Order of two Bloch levels at X in a face-centred cubic lattice with space group Fd3̄m

A particle in the infinite continuum has H = −∇² + V, with

V = 2 C₁ − 8 C₂
C₁ = cos(3x + y + z) + cos(3x + y − z) + cos(3x − y + z) − cos(3x − y − z) + cyclic
C₂ = cos 2x cos 2y cos 2z

Lengths are in units of a/2π and energies of (2πħ/a)²/2m, for a cube of side a. Reciprocal vectors G = (h, j, l) have integer entries that are all even or all odd, and |G|² = h² + j² + l².

At Bloch vector k = (1, 0, 0), sector A is even under (x, y, z) → (x, z, y), and odd under (−x + π/2, z, −y + π/2). Sector B is even under (x + π/2, z + π/2, −y), and odd under (−x, z + π/2, y + π/2). Bound their lowest levels, E_A and E_B, and Δ = E_B − E_A. “+ cyclic” adds the two images, under x → y → z → x, of all the terms before it in its sum.

Bounds are rounded outwards (lower ones down, upper ones up), and each term in a sum's upper bound is rounded up. Percentages, and bounds on Δ for this V, come from the printed numbers.

Term by term V ≥ −(2×12 + 8×1) = −32, and subdividing the cell proves V ≥ v = −20.1.

Sector A has symmetrized waves of kinetic energy 1, 2, 5, …, of which twelve are needed.

function | kinetic energy t | mean square
f₁ = cos x − sin x | 1 | 1
f₂ = sin 2x sin(y + z) − sin 2x cos(y − z) | 6 | 1/2
f₃ = cos 2x sin(y + z) + cos 2x cos(y − z) | 6 | 1/2
f₄ = cos x cos(2y + 2z) + sin x cos(2y − 2z) | 9 | 1/2
f₅ = sin x cos(2y + 2z) + cos x cos(2y − 2z) | 9 | 1/2
f₆ = cos(3y + z) + sin(3y − z) + cos(y + 3z) − sin(y − 3z) | 10 | 2
f₇ = [cos(3y + z) − sin(3y − z) + cos(y + 3z) + sin(y − 3z)] cos 2x | 14 | 1
f₈ = [cos(3y + z) + sin(3y − z) + cos(y + 3z) − sin(y − 3z)] sin 2x | 14 | 1
f₉ = cos 3x cos(2y + 2z) − sin 3x cos(2y − 2z) | 17 | 1/2
f₁₀ = sin 3x cos(2y + 2z) − cos 3x cos(2y − 2z) | 17 | 1/2
f₁₁ = sin 4x sin(y + z) + sin 4x cos(y − z) | 18 | 1/2
f₁₂ = cos 4x sin(y + z) − cos 4x cos(y − z) | 18 | 1/2

C₁f₁ = −f₂ + f₃ + f₆ + f₇ − f₈ − f₁₁ − f₁₂
C₂f₁ = (1/4) f₄ + (1/4) f₅ + (1/4) f₉ − (1/4) f₁₀
Vf₁ = −2 f₂ + 2 f₃ − 2 f₄ − 2 f₅ + 2 f₆ + 2 f₇ − 2 f₈ − 2 f₉ + 2 f₁₀ − 2 f₁₁ − 2 f₁₂

So f₁ has energy θ = 1, and squared couplings (after normalization) w₂ = 2²/2 = 2, w₃ = 2²/2 = 2, w₄ = 2²/2 = 2, w₅ = 2²/2 = 2, w₆ = 2²×2 = 8, w₇ = 2² = 4, w₈ = 2² = 4, w₉ = 2²/2 = 2, w₁₀ = 2²/2 = 2, w₁₁ = 2²/2 = 2 and w₁₂ = 2²/2 = 2. W = V − v is nonnegative with mean 20.1 in f₁, so Cauchy–Schwarz gives W ≥ |Wf₁⟩⟨Wf₁|/⟨f₁, Wf₁⟩ (Aronszajn). This rank-one term lifts the lowest level of −∇² + v from −19.1 to at least E, for any E between that and the next level, −18.1, at which Σ w/(t + v − E) ≤ 20.1²/(E + 19.1) − 20.1. At E = −18.11 the left side is 4/4.01 + 4/7.01 + 8/8.01 + 8/12.01 + 4/15.01 + 4/16.01 ≤ 0.998 + 0.571 + 0.999 + 0.667 + 0.267 + 0.250 = 3.752 and the right is at least 387.99, so E_A ≥ −18.11. V averages 0 in f₆, so f₁ + u f₆ has energy (1 + 8 u + 20 u²)/(1 + 2 u²), and u = −0.2 gives E_A ≤ 0.19.

Sector B starts at t = 2, 5, 6, …, of which nine are needed.

function | t | mean square
g₁ = cos(y + z) + sin(y − z) | 2 | 1
g₂ = cos x cos 2y − sin x cos 2y + cos x cos 2z + sin x cos 2z | 5 | 1
g₃ = cos 2x cos(y + z) − cos 2x sin(y − z) | 6 | 1/2
g₄ = cos 3x cos 2y + sin 3x cos 2y + cos 3x cos 2z − sin 3x cos 2z | 13 | 1
g₅ = [sin(3y + z) + cos(3y − z) − sin(y + 3z) + cos(y − 3z)] cos 2x | 14 | 1
g₆ = sin 3x sin(2y + 2z) − cos 3x sin(2y − 2z) | 17 | 1/2
g₇ = cos x sin 4y − sin x sin 4y − cos x sin 4z − sin x sin 4z | 17 | 1
g₈ = cos x cos(4y + 2z) + sin x cos(4y − 2z) + cos x cos(2y + 4z) − sin x cos(2y − 4z) | 21 | 1
g₉ = cos 2x cos(3y + 3z) + cos 2x sin(3y − 3z) | 22 | 1/2

C₁g₁ = g₂ + g₄ − g₆ + g₇ + g₈
C₂g₁ = (1/4) g₃ + (1/4) g₅ + (1/4) g₉
Vg₁ = 2 g₂ − 2 g₃ + 2 g₄ − 2 g₅ − 2 g₆ + 2 g₇ + 2 g₈ − 2 g₉

Here θ = 2, and w₂ = 2² = 4, w₃ = 2²/2 = 2, w₄ = 2² = 4, w₅ = 2² = 4, w₆ = 2²/2 = 2, w₇ = 2² = 4, w₈ = 2² = 4 and w₉ = 2²/2 = 2. Now W has mean 20.1, and E = −15.14 lies between −18.1 and −15.1. The sum is 4/0.04 + 2/1.04 + 4/8.04 + 4/9.04 + 6/12.04 + 4/16.04 + 2/17.04 ≤ 100.000 + 1.924 + 0.498 + 0.443 + 0.499 + 0.250 + 0.118 = 103.732, against 20.1²/2.96 − 20.1 ≥ 116.389, so E_B ≥ −15.14. V averages −2 in g₂, so g₁ + u g₂ has energy (2 + 4 u + 3 u²)/(1 + u²), and u = −0.78 gives E_B ≤ 0.44.

So far −15.33 ≤ Δ ≤ 18.55, which leaves the order open. Now let P project on a sector's n functions of least kinetic energy, listed above or not. Ritz's upper bound ignores the rest. Schur's lower bound keeps the couplings to them, but lowers V to −20.1 among them. Aronszajn's lowers W = V + 20.1 ≥ 0 to WP(PWP)⁻¹PW, and also bounds the second level, which Temple's inequality needs.

sector | n | Ritz (upper) | Schur | Aronszajn | Temple | (upper − best lower)/splitting | time
A | 1 | 1.00 | −18.11 | −18.11 | no bound | 8886% | 4 ms
A | 3 | 1.00 | −14.88 | −14.19 | no bound | 7063% | 5 ms
A | 8 | −1.33 | −12.07 | −10.69 | no bound | 4352% | 4 ms
A | 18 | −3.67 | −5.26 | −4.89 | −212.89 | 567% | 7 ms
A | 40 | −4.18 | −4.45 | −4.41 | −8.60 | 107% | 10 ms
A | 88 | −4.3345 | −4.3409 | −4.3405 | −4.5533 | 2.8% | 24 ms
A | 196 | −4.339391 | −4.339420 | −4.339419 | −4.341271 | 0.013% | 85 ms
A | 414 | −4.33941569 | −4.33941571 | −4.33941577 | −4.33941758 | 9.3×10⁻⁶% | 0.4 s
B | 1 | 2.00 | −15.39 | −15.14 | no bound | 7970% | 4 ms
B | 3 | −0.82 | −11.32 | −11.12 | no bound | 4789% | 4 ms
B | 8 | −2.45 | −7.09 | −5.99 | no bound | 1646% | 5 ms
B | 19 | −3.66 | −4.62 | −4.42 | −6.20 | 353% | 6 ms
B | 43 | −4.083 | −4.143 | −4.137 | −4.442 | 25% | 11 ms
B | 97 | −4.12350 | −4.12454 | −4.12448 | −4.13564 | 0.46% | 27 ms
B | 216 | −4.1243451 | −4.1243483 | −4.1243483 | −4.1244105 | 0.0015% | 0.1 s

Hence 0.21506739 ≤ Δ ≤ 0.21507061, and A is lower. The table's percentages take the splitting as 0.215069. Among all the levels at this k (uncertified), E_A is shared by bands 1 and 2 and E_B is shared by bands 3 and 4.

First-order perturbation theory gives Δ = 1. Second order gives 1 − 4/5 − 4/8 − 8/9 − 8/13 − 4/16 − 4/17 ≈ −2.290 for A, which is provably too high, by about 953% of |Δ|. For B it gives 2 − 4/3 − 2/4 − 4/11 − 4/12 − 6/15 − 4/19 − 2/20 ≈ −1.241, which is provably too high, by about 1341% of |Δ|.

With λV in place of V, the two unrounded second-order sums predict Δ ≈ 1 + 0.04874 λ².

λ | predicted | certified Δ
−1 | 1.05 | [3.42, 3.43]
0.25 | 1.00 | [0.957, 0.958]
0.5 | 1.01 | [0.687, 0.688]
1 | 1.05 | [0.215, 0.216]
2 | 1.19 | [0.0261, 0.0262]
4 | 1.78 | [0.0004, 0.0016]